Quantum Max Cut on a graph with 7 vertices and 15 edges

On 7 qubits, hᵢⱼ = (1 − SWAPᵢⱼ)/2 projects on a singlet. Bound the top eigenvalue λ of Σ hᵢⱼ over the 15 edges 1–2, 1–3, 1–4, 1–7, 2–3, 2–5, 2–6, 3–4, 3–6, 3–7, 4–5, 4–6, 5–6, 5–7, 6–7.

Bounds are rounded outwards (lower ones down, upper ones up). Percentages come from the printed bounds, and the share of λ that the matching achieves is rounded down.

Any state's score bounds λ from below. A maximum cut, {1,3,5,6} | {2,4,7}, misses 1–3, 3–6, 5–6, and scores 12/2 as a product state. Singlets on the matching 1–7, 2–6, 4–5 leave 1/4 on the other edges, and score 3 + 12/4 = 6.

From above, a star of d edges has Σh ≤ (d+1)/2, so the positive parts of 2⟨h⟩ − 1 form a fractional matching. Its dual, yᵢ + yⱼ ≥ 1 with y = 1/2 on every vertex, gives λ ≤ (15 + 3.5)/2 = 9.25.

Squares of Hermitian operators are nonnegative, and expand by h² = h and {hᵢⱼ, hᵢₖ} = (hᵢⱼ + hᵢₖ − hⱼₖ)/2. Images are under the 12 symmetries generated by (4 7), (1 5)(3 6) and (2 4).
  (9 − 4(h₁₂ + h₁₃ + h₁₄ + h₁₇))² = 81 − 32(h₁₂ + h₁₃ + h₁₄ + h₁₇) − 8(h₂₃ + h₂₄ + h₂₇ + h₃₄ + h₃₇ + h₄₇), weight 3, 2 images
  (7 − 3(h₁₂ + h₂₃ + h₂₅ + h₂₆))² = 49 − 19.5(h₁₂ + h₂₃ + h₂₅ + h₂₆) − 4.5(h₁₃ + h₁₅ + h₁₆ + h₃₅ + h₃₆ + h₅₆), weight 8, 3 images
  (5 − 2(h₁₃ + h₂₃ + h₃₄ + h₃₇) − 3h₃₆)² = 25 − 7(h₁₃ + h₂₃ + h₃₄ + h₃₇) − 9h₃₆ − 2(h₁₂ + h₁₄ + h₁₇ + h₂₄ + h₂₇ + h₄₇) − 3(h₁₆ + h₂₆ + h₄₆ + h₆₇), weight 9, 2 images
The weighted sum is ≥ 0, with constant 2×3×81 + 3×8×49 + 2×9×25 = 2112. Dropping non-edges, each coefficient of −h should reach 270:
  1–2, 1–4, 1–7, 2–5, 4–5, 5–7: 3×32 + 8×19.5 + 9×2 = 270
  1–3, 5–6: 3×32 + 3×8×4.5 + 9×7 = 267, short by 3 each
  2–3, 2–6, 3–4, 3–7, 4–6, 6–7: 3×8 + 8×19.5 + 9×7 + 9×3 = 270
  3–6: 3×8×4.5 + 2×9×9 = 270
Since h ≤ 1, λ ≤ (2112 + 6)/270 < 7.8445.

Diagonalization certifies 7.49999 ≤ λ ≤ 7.50001. Measured from the lower end, the stars are 23% off and these squares 4.6%. At level k of a hierarchy, a semidefinite program finds the best sum of squares of degree-k polynomials in Paulis or swaps:
  Pauli level 1 (7 moments): λ ≤ 10.5625, 41% off
  swap level 1 (26 moments): λ ≤ 7.5757, 1.0% off
  Pauli level 2 (26 moments): λ ≤ 7.5605, 0.81% off
  swap level 2 (41 moments, 0.2 s): λ ≤ 7.50001, <0.001% off

Uncertified ⟨h⟩ at swap level 1 (in brackets, the top eigenstate), for one edge of each symmetry class: 0.64 (0.62) on 1–2, 0.11 (0.00) on 1–3, 0.55 (0.62) on 2–3, 0.20 (0.00) on 3–6. The relaxation puts 7.653 on the 21 pairs within {1…7}, where a total spin ≥ 1/2 allows (7 − 1)(7 + 3)/8 = 7.5. That constraint alone gives 7.50001, closing over 99% of the gap.

Total spin 7/2 scores 0. For each lower total spin S, the top eigenvalue, and its bound from swap level 1 with ⟨hS²⟩ = S(S+1)⟨h⟩ imposed:
  S = 5/2, irrep [6,1], dimension 7 − 1 = 6: 3.5; bound 3.501
  S = 3/2, irrep [5,2], dimension 21 − 7 = 14: 6; bound 6.001
  S = 1/2, irrep [4,3], dimension 35 − 21 = 14: 7.5; bound 7.501
Only S = 1/2 has a bound reaching λ.

By the printed squares alone, the matching achieves 6/7.8445 ≥ 76.4% of λ.